Rotational levels of ⁸⁸Sr¹³⁰Te up to J = 80

For the ¹Σ⁺ state of ⁸⁸Sr¹³⁰Te, let ρ = r/(2.858 Å) > 0 be the scaled bond length and z = 1 − 1/ρ. At rotational quantum number J, in cm⁻¹,

H_J = 0.03936(−d²/dρ² + J(J + 1)/ρ²) + V, V = 257000z² − 365000z³ − 538000z⁴ + 1439000z⁵ + 26000000z⁶.

The constant B = 0.03936 belongs to the reduced mass 52.428 u. V was fitted to CCSD(T)/def2-TZVPP energies from 2.56 to 3.18 Å (rms error 1 cm⁻¹ about its unrounded minimum) and made to keep a single well outside that range; the rounded numbers define H_J.

Bound the lowest eigenvalue E(J) for J ≤ 80, and the rotational constant B₀ = 0.03936⟨1/ρ²⟩ of the J = 0 state. All claims are about this model, not about experiment.

Bounds, including the coefficients of linear ones, the range of B₀'s percentage change and any figure marked "at least", are rounded outwards (lower ones down, upper ones up). Gaps and percentages come from the printed numbers.

By Sturm's theorem V ≥ 208200(z − 0.00017)² − 0.04 for all z < 1. The right side is Kratzer's potential, 208200/ρ² − 416329.2/ρ + 208129.2. Its 1/ρ² term joins the centrifugal one, leaving a Coulomb problem at any J. With g = 208200/0.03936 = 5289634.15 and n = ½ + √(g + (J + ½)²),

E(J) ≥ 208200·0.99983²·(1 − g/n²) − 0.04.

At J = 0, n = 2300.420520 and E ≥ 90.4; at J = 80, n = 2301.828833 and E ≥ 344.9. The curve 209000(z − 0.0005)² − 1, also under V and with its own g = 5309959.35, gives a lower bound β on the next level when n is raised by 1.

Trial functions ρ^p exp(−bρ) have rational moments. For J = 0 take p = 2552.1 and b = 2550, so that (5104.2 − k)⟨zᵏ⁺¹⟩ = (4.2 − 2k)⟨zᵏ⟩ + k⟨zᵏ⁻¹⟩ and ⟨z⟩ = 0.000823, ⟨z²⟩ = 0.000196310, ⟨z³⟩ = 3.302×10⁻⁷, ⟨z⁴⟩ = 1.15×10⁻⁷, ⟨z⁵⟩ = 1.73×10⁻¹⁰ and ⟨z⁶⟩ = 1.13×10⁻¹⁰. The kinetic energy is 0.03936·2550²/5103.2 = 50.1525 and ⟨V⟩ = 50.4517 − 0.1205 − 0.0620 + 0.0002 + 0.0029. The sum ε, rounded up below, is an upper bound, and with the variance σ² Temple's lower bound is ε − σ²/(β − ε).

J | Kratzer's bound | p | b | ε | σ² | β | Temple's bound
0 | 90.4 | 2552.1 | 2550 | 100.425 | 5.92 | 270.5 | 100.390
20 | 106.9 | 2552.2 | 2550 | 116.932 | 5.91 | 287 | 116.896
40 | 154.9 | 2552.7 | 2550 | 164.868 | 5.91 | 334.9 | 164.832
60 | 234.2 | 2548.5 | 2545 | 244.197 | 5.96 | 414.1 | 244.161
80 | 344.9 | 2544.6 | 2540 | 354.862 | 6.03 | 524.5 | 354.825

At J = 80 the gap between the bounds, relative to the rotational energy 254.4, is 3.9% with Kratzer's curve (200 ms) and 0.015% with Temple's (90 ms, given β). Mixing in the powers ρ^(p−2) to ρ^(p+2) gives [354.851389, 354.851400], or 4.3×10⁻⁶% (3 ms, given β, p and b), and with ρ^(p−4) to ρ^(p+4) the gap is 3.9×10⁻⁷% (5 ms). Those nine functions give 100.414936 ≤ E(0) ≤ 100.414937, 116.921583 ≤ E(20) ≤ 116.921584, 164.857365 ≤ E(40) ≤ 164.857366, 244.186862 ≤ E(60) ≤ 244.186863 and 354.851397 ≤ E(80) ≤ 354.851398.

H_J is linear in λ = J(J + 1), so E is a minimum of linear functions and concave in λ. It lies above the chord from λ = 0 to 6480, and below the line given by the J = 0 trial function, whose ⟨1/ρ²⟩ is 5100²/(5104.2·5103.2). For all 81 values of J at once,

100.414 + 0.0392648λ ≤ E(J) ≤ 100.425 + 0.039303λ.

At J = 40 (λ = 1640) this reads 164.808272 ≤ E ≤ 164.88192. The chord loses 0.049 there, against 10 for Kratzer's curve.

B₀ is the slope at λ = 0, so it lies between the slopes of the chords on either side. The operator is just as well defined for the unphysical λ = ±¼. Thirteen functions give E ≥ 100.40511066936 at λ = −¼, E ≤ 100.41493668983 at 0 and E ≥ 100.42476270952 at ¼, so 0.0393040787 ≤ B₀ ≤ 0.0393040819. Zero-point motion thus changes the rotational constant of ⁸⁸Sr¹³⁰Te by −0.1421% to −0.1420%. Dunham's first-order estimate, with ω = 2√(0.03936·257000) and a₁ = −365000/257000 − 2, is B + 3B²(1 + a₁)/ω = 0.03930408033, not excluded.

Concavity also makes the rigid rotor E(0) + B₀λ an upper bound. Its certified excess, beside the usual centrifugal estimate (0.03936²/257000)λ², is:

J | excess | estimate
20 | [0.0010650, 0.0010684] | 0.00106335
40 | [0.0162590, 0.0162664] | 0.0162131
60 | [0.081001, 0.081015] | 0.080749
80 | [0.253967, 0.253991] | 0.253120

At J = 80 the estimate is too low by at least 0.00084.

Gaps and ratios use the printed bounds unless stated. Intermediate decimals and uncertified values are each rounded from full precision.